Moment hierarchy for the spin-1/2 Heisenberg model on the prismatic pentagonal lattice, J = (1, 1, 1)

Spins 1/2 sit on the infinite prismatic pentagonal lattice (the dual of the tiling 3³.4²). Its 2D cell has three sites (A, B1, B2), and B2(−1,0) is B2 shifted by (−1,0) cells. Each cell's five bonds form three symmetry classes:
class 1, J₁ = 1: B1–B2, B1–B2(−1,0) (making chains)
class 2, J₂ = 1: A–B1, A–B2(0,−1) (making three-site paths)
class 3, J₃ = 1: A–A(1,0) (making chains)
H = Σ J Sᵢ·Sⱼ counts each bond once, with ħ = 1. Bound the ground-state energy per site, e.

Bounds and proved ranges are rounded outwards (lower ends down, upper ends up), and a tiny safety margin can shift even round values. Gaps and percentages come from the printed numbers.

Let c₁, c₂, c₃ be the means of ⟨S·S⟩ over each class. Then e = (2/3)c₁ + (2/3)c₂ + (1/3)c₃. Squares give a first bound. Their four-spin terms cancel by S×S = iS, and an unbonded pair is given its extreme S·S.
Let S be A's spin, and L₂ the sum over B1, B2(0,−1) and L₃ the sum over A(1,0), A(−1,0). For U = −2.9 S − 0.5 L₂ − 0.5 L₃ + iS×(L₂ + 0.9 L₃) and V = 1.4 + S·(L₂ + 0.9 L₃),
  0 ≤ U†·U + V² = 8.2675 + 9.5 S·L₂ + 8.93 S·L₃ + L₂² + 1.85 L₂·L₃ + 0.8575 L₃².
On average S·L₂ = 2c₂, S·L₃ = 2c₃, L₂² ≤ 2, L₂·L₃ ≤ 1 and L₃² ≤ 2, so 19c₂ + 17.86 c₃ ≥ −13.8325.
Let S be B1's spin, and L₁ the sum over B2, B2(−1,0) and L₂ the spin of A. For U = −2.4 S − 0.5 L₁ − 0.5 L₂ + iS×(L₁ + 0.9 L₂) and V = 1.2 + S·(L₁ + 0.9 L₂),
  0 ≤ U†·U + V² = 5.76 + 7.6 S·L₁ + 7.17 S·L₂ + L₁² + 1.85 L₁·L₂ + 0.8575 L₂².
On average S·L₁ = 2c₁, S·L₂ = c₂, L₁² ≤ 2, L₁·L₂ ≤ 0.5 and L₂² = 0.75, so 15.2 c₁ + 7.17 c₂ ≥ −9.328125.
Multiplying by 0.01854 and 0.04386 and adding gives e ≥ −0.66559 + R, with the remainder R = −0.000006 c₁ − 0.00007 c₂ + 0.00221 c₃ (rounded away from zero). Since c₁ ≤ 1/4, c₂ ≤ 1/4 and c₃ ≥ −3/4, R ≥ −0.00168. So e ≥ −0.6673.

Any state bounds e from above. These repeat a unit along the given cell vectors, perhaps with commuting or disjoint gates on top, so that interval arithmetic can evaluate them on the infinite lattice.
optimized unit | repeated by | e ≤
twelve unentangled spins | (2,0) (0,2) | −0.3190
twelve spins with 20 commuting gates exp(−iθSᶻSᶻ), one a bond, in local axes | (2,0) (0,2) | −0.4588
one 12-site cluster | (2,0) (0,2) | −0.4541
one 14-site and one 10-site cluster joined by five 4-site and one 3-site gate | (4,0) (2,−2) | −0.4825

The matrix ⟨P†Q⟩ over any list of operators is positive semidefinite in every state. A ground state averaged over symmetries keeps its energy, so entries can be equated under translations and 4 point operations, and many vanish or coincide by spin symmetries and time reversal. Optimizing over the remaining entries, or moments, is a semidefinite program, whose dual certificate is verified in interval arithmetic. Lists are centred on A and B1, with 1 included, and reach is the sum of an operator's sites' distances from the centre, in bonds. For example, with A, B1, A(1,0) as sites 0 to 2, the matrix's real part, summed over components, includes
P \ Q | S₀ | S₁ | S₂ | iS₀×S₁ | iS₀×S₂
S₀ | 3/4 | c₂ | c₃ | −c₂ | −c₃
S₁ | c₂ | 3/4 | ⟨S₁·S₂⟩ | c₂ | 0
S₂ | c₃ | ⟨S₁·S₂⟩ | 3/4 | 0 | c₃
iS₀×S₁ | −c₂ | c₂ | 0 | 3/8 − (1/2)c₂ | (1/2)⟨S₁·S₂⟩
iS₀×S₂ | −c₃ | 0 | c₃ | (1/2)⟨S₁·S₂⟩ | 3/8 − (1/2)c₃

rung | operators added (how many at each centre) | moments | e ≥ | relative gap to −0.4825 | uncertified c₁, c₂, c₃ | seconds
1 | Sᵢ to reach 1 (5+4) | 8 | −1.2501 | 159% | −0.75, −0.75, −0.75 | <0.1
2 | Sᵢ to reach 4 (47+40) | 92 | −0.9609 | 99% | −0.63, −0.55, −0.53 | <0.1
3 | Sᵢ·Sⱼ on bonds to reach 6 (38+29) | 183 | −0.7144 | 48% | −0.47, −0.41, −0.39 | <0.1
4 | Sᵢ×Sⱼ on bonds to reach 6 (38+29) | 363 | −0.5824 | 21% | −0.39, −0.34, −0.30 | 0.2
5 | rank-2 SᵢSⱼ on bonds to reach 6 (38+29) | 363 | −0.5824 | 21% | −0.39, −0.34, −0.30 | 0.2
6 | products of spins two steps apart to reach 3 (72+48) | 908 | −0.5721 | 19% | −0.37, −0.34, −0.29 | 0.8
7 | three-spin products to reach 3 (64+40) | 1261 | −0.5462 | 13% | −0.36, −0.31, −0.29 | 2
8 | Sᵢ·Sⱼ on bonds to reach 10 (102+89); Sᵢ×Sⱼ on bonds to reach 10 (102+89); rank-2 SᵢSⱼ on bonds to reach 10 (102+89); products of spins two steps apart to reach 4 (138+99); three-spin products to reach 5 (128+84) | 4448 | −0.5407 | 12% | −0.36, −0.31, −0.28 | 36
Rank 2 is the symmetric traceless part of the tensor product, and pairs two steps apart get all three products. Three-spin products live on connected triples, as Sᵢ(Sⱼ·Sₖ) and Sᵢ·(Sⱼ×Sₖ). The levels of a three-arm star require 2c₁ + c₂ ≥ −1.25, but rungs 1, 2 and 3 have −2.25, −1.81 and −1.35. Rung 4 has −1.12.

Starting from rung 7's −0.5462, each group of operators is either dropped or extended by one shell, and the extensions' gains were used to choose rung 8:
operators | e ≥ if dropped | next reach (how many) | moments | e ≥ if extended
Sᵢ | −0.5518 | 5 (71+63) | 1554 | −0.5461
Sᵢ·Sⱼ on bonds | −0.5496 | 7 (60+49) | 1403 | −0.5460
Sᵢ×Sⱼ on bonds | −0.5535 | 7 (60+49) | 1543 | −0.5442
rank-2 SᵢSⱼ on bonds | −0.5462 | 7 (60+49) | 1685 | −0.5462
products of spins two steps apart | −0.5534 | 4 (138+99) | 1864 | −0.5450
three-spin products | −0.5721 | 5 (128+84) | 2447 | −0.5440
Dropping three-spin products costs most, 0.0259 or 41% of that rung's gap. Of the extensions that were run, that of three-spin products gains most, 0.0022 or 3.5% of that rung's gap. Adding Sᵢ·Sⱼ on bonds gained 0.2465 at first, but only 0.0034 of that is lost by dropping them now.

Rung 8 raises the −0.6673 worked out above to −0.5407, with a separate certificate that isn't printed. So −0.5407 ≤ e ≤ −0.4825, which is 0.1635 to 0.2217 below the unentangled state's −0.3190. Diagonalizing 18 sites with periods (2,1) (2,−2) gives an uncertified −0.5143. Minimizing and maximizing a mean under rung 7 and e ≤ −0.4825 bounds it too.
symmetry-averaged mean | rung 8, uncertified | best trial state | proved range
c₁ | −0.359 | −0.351 | −0.453 to −0.166
c₂ | −0.309 | −0.229 | −0.499 to −0.044
c₃ | −0.285 | −0.288 | −0.457 to 0.130
S·S on A–B2 (2 steps) | 0.076 | not run | −0.067 to 0.200
S·S on A–B1(1,0) (2 steps) | 0.043 | not run | −0.169 to 0.197
S·S on A–B2(1,0) (3 steps) | 0.007 | not run | ≥ −0.314
S·S on A–A(0,1) (3 steps) | −0.035 | not run | not run
S·S on A–A(1,1) (4 steps) | 0.015 | not run | not run

At other values of J₂, rung 7 and a state with commuting gates, its repeating unit and angles chosen afresh for each row, give these bounds, beside the rung's uncertified means:
J₂ | e ≥ | e ≤ | relative gap | c₁ | c₂ | c₃ | S·S on A–B2
0.25 | −0.4614 | −0.4064 | 14% | −0.45 | −0.08 | −0.45 | 0.03
0.5 | −0.4781 | −0.4134 | 16% | −0.44 | −0.13 | −0.43 | 0.04
0.75 | −0.5047 | −0.4288 | 18% | −0.42 | −0.20 | −0.39 | 0.05
1.25 | −0.6086 | −0.5089 | 20% | −0.31 | −0.42 | −0.16 | 0.11
1.5 | −0.6813 | −0.5787 | 18% | −0.29 | −0.45 | −0.11 | 0.12
2 | −0.8359 | −0.7193 | 16% | −0.27 | −0.47 | −0.06 | 0.12